An off-centre donor in a flat parabolic dot and a perpendicular magnetic field

The confinement has ω_x = 0.5 and ω_y = 0.5, and B = 1 lies along z. In effective atomic units and without spin, H = ½(p + A)² + 0.125(x − 1)² + 0.125y² − 1/r, with A = (−½y, ½x). Enclose E, the lowest level, in the 2D continuum.

Bounds, including intermediate ones, are rounded outwards (lower ones down, upper ones up). Gaps and percentages come from the printed numbers.

Expanded, H = H₀ − 1/r with H₀ = ½p² + 0.25r² − 0.25x + ½L_z + 0.125. Its normal modes have Ω⁴ − 1.5Ω² + 0.0625 = 0, or Ω = 0.2071 and 1.207. So its spectrum starts at E₀ ≈ 0.7071.

By the diamagnetic inequality, 0.49(p + A)² − 1/r ≥ −2/0.98. The rest of H is at least 0.071, so E ≥ −1.970. Giving 0.22p² to the attraction puts its level n = 1/2 at −2/0.44. Then H₀ − 0.22p² has Ω⁴ − 1.06Ω² + 0.0009 = 0, or Ω = 0.02915 and 1.029; and a classical minimum of −11/24, so it's at least 0.070. Together, E ≥ −4.476. From above, the trial function e^(−λr) with n, m = 1/2, 0 has ⟨H⟩ = 0.5λ² − 2λ + 0.125 + 0.375/λ², and λ = 2.1 gives E ≤ −1.784.

To prove E ≥ ε, show that H − ε has no negative eigenvalue. For a share t of the kinetic energy, write H − ε = [t(p² + λ²)/2 − 1/r] + W. The bracket is diagonal in the Sturmians, which are Coulomb functions with the common exponent λ and ⟨1/r⟩ = 1. Its entries are tλn − 1, with n = radial nodes + |m| + ½, so only the first few are negative. If W ≥ 0, then W ≥ WP(PWP)⁻¹PW for any projector P (Aronszajn), and with P on a few Sturmians that leaves a finite matrix. For one function φ, with w = ⟨s, Wφ⟩ on each Sturmian s, the determinant changes sign, so that one negative eigenvalue is lifted, if ⟨φ, Wφ⟩ + Σw²/(tλn − 1) < 0. Sturmians left out of a table have w = 0.

Take t = 0.47, λ = 2.2 and ε = −1.825. Then H₀ − 0.235p² has Ω⁴ − 1.03Ω² + 0.000225 = 0, or Ω = 0.0147815 and 1.01478; and a classical minimum of −47/48, so it's at least −0.46439. That is at least ε + tλ²/2 = −0.6876, so W ≥ 0. For the single Sturmian φ with n, m = 1/2, 0, which L_z annihilates,
  Wφ = [0.583/r − 0.47 + 0.25r² − 0.25x]φ.
The table has each operator's element between s and φ at λ = 1. By scaling, w is their sum with the weights −0.47/2.2 ≈ −0.213636, 0.25/2.2³ ≈ 0.0234786 and −0.25/2.2² ≈ −0.0516529, plus 0.583 for s = φ.
s (n, m) | overlap | r² | x | w | tλn − 1 | w²/(tλn − 1)
1/2, 0 | 1/2 | 3/4 | 0 | 0.49379 | −0.483 | −0.50482
3/2, 0 | −1/2 | −9/4 | 0 | 0.053991 | 0.551 | 0.0052904
3/2, 1 | 0 | 0 | 3√2/8 | −0.027393 | 0.551 | 0.00136
3/2, −1 | 0 | 0 | 3√2/8 | −0.027393 | 0.551 | 0.00136
5/2, 0 | 0 | 9/4 | 0 | 0.052827 | 1.585 | 0.00176
5/2, 1 | 0 | 0 | −√6/8 | 0.015815 | 1.585 | 1.58e-4
5/2, −1 | 0 | 0 | −√6/8 | 0.015815 | 1.585 | 1.58e-4
7/2, 0 | 0 | −3/4 | 0 | −0.017609 | 2.619 | 1.18e-4
The last column and ⟨φ, Wφ⟩ = 0.49379 add up to −8.3e-4 < 0. That lifts the bracket's only negative entry, so E ≥ −1.825.

A mixture φ = Σ c·s does better, at t = 0.43, λ = 3 and ε = −1.81. Then H₀ − 0.215p² has Ω⁴ − 1.07Ω² + 0.001225 = 0, or Ω = 0.0338539 and 1.03385; and a classical minimum of −43/112, so it's at least 0.14992. That covers ε + tλ²/2 = 0.125. With ⟨X⟩ for ⟨s, Xφ⟩ at λ = 3,
  w = ⟨s, Wφ⟩ = 1.71·n·c − 2.565⟨1⟩ + 0.25⟨r²⟩ − 0.25⟨x⟩, as L_z annihilates φ.
s (n, m) | c | ⟨1⟩ | ⟨r²⟩ | ⟨x⟩ | w | tλn − 1 | w²/(tλn − 1)
1/2, 0 | 6 | 1.16667 | 0.250000 | 0 | 2.2000 | −0.355 | −13.634
3/2, 0 | −1 | −1.5000 | −0.86111 | 0 | 1.0672 | 0.935 | 1.2181
3/2, 1 | 0 | 0 | 0 | 0.53033 | −0.13258 | 0.935 | 0.0188
3/2, −1 | 0 | 0 | 0 | 0.53033 | −0.13258 | 0.935 | 0.0188
5/2, 0 | 0 | 0.33333 | 1.0833 | 0 | −0.58417 | 2.225 | 0.15337
5/2, 1 | 0 | 0 | 0 | −0.44227 | 0.11057 | 2.225 | 0.00549
5/2, −1 | 0 | 0 | 0 | −0.44227 | 0.11057 | 2.225 | 0.00549
7/2, 0 | 0 | 0 | −0.58333 | 0 | −0.14583 | 3.515 | 0.00605
7/2, 1 | 0 | 0 | 0 | 0.096225 | −0.024056 | 3.515 | 1.65e-4
7/2, −1 | 0 | 0 | 0 | 0.096225 | −0.024056 | 3.515 | 1.65e-4
9/2, 0 | 0 | 0 | 0.11111 | 0 | 0.027778 | 4.805 | 1.61e-4
Here Σ cw = 12.13 and the last column sums to −12.21. Their total is negative, so E ≥ −1.81.

Now P takes all Sturmians with n ≤ N. The upper bound is Rayleigh–Ritz's in the same shells, with its own λ, and both are checked in interval arithmetic.
N | functions | λ | t | lower | upper | gap/binding | seconds, given λ
1/2 | 1 | 2.1 | 0.47 | −1.814 | −1.7849 | 0.012 | 0.01
3/2 | 4 | 1.7 | 0.48 | −1.7944 | −1.79185 | 0.0010 | 0.01
5/2 | 9 | 1.5 | 0.48 | −1.79268 | −1.79210 | 2.3e-4 | 0.01
9/2 | 25 | 3 | 0.43 | −1.7922426 | −1.7922363 | 2.5e-6 | 0.02
13/2 | 49 | 3 | 0.43 | −1.79223921 | −1.79223909 | 4.8e-8 | 0.02
With E₀ ≈ 0.707106781, the binding energy obeys 2.49934587 ≤ E₀ − E ≤ 2.49934600, and relative gaps use its lower end. The earlier lower bounds fall short of the best upper one by 7.1% (diamagnetic inequality), 107% (shared kinetic energy), 1.3% (one-function projection) and 0.71% (mixture). For a host like GaN (mass 0.22, permittivity 9.5) the energy unit is 66.3 meV, so this level lies about 166 meV below E₀ at 126 T.

Perturbation theory from −2 adds 7/32 at first order, and −0.009705 (|m| = 0) and −0.005127 (|m| = 1) at second order. Its total, −1.79608, is below the best lower bound by 0.15% of the binding energy.

The best Ritz function's moments (uncertified), with the first trial's in brackets, are ⟨1/r⟩ ≈ 4.14 (4.20), ⟨x²⟩ ≈ 0.165 (0.170), ⟨y²⟩ ≈ 0.163 (0.170), ⟨x⟩ ≈ 0.0308 (0) and ⟨L_z⟩ ≈ −6.00e-4 (0). The weights of abs(m) = 0, 1 and 2 are 0.9983, 0.0016 and 4.4e-6.

Varying the offset, which leaves E₀ the same:
offset | binding at least | at most
0.1 | 2.6193 | 2.6194
0.6 | 2.5768 | 2.5769
1 | 2.4993 | 2.4994
1.3 | 2.4157 | 2.4158

The lowest level of H + gx is concave in g, and its slope is the mean ⟨x⟩. So the chords between lower bounds at ±g and E ≤ −1.79223909 enclose that mean.
g | lower at g | lower at −g | mean ≥ | ≤
0.07 | −1.79039140 | −1.79470620 | 0.0263 | 0.0353
0.007 | −1.79202679 | −1.79245783 | 0.03032 | 0.03125
0.0008 | −1.79221462 | −1.79226388 | 0.03058 | 0.03099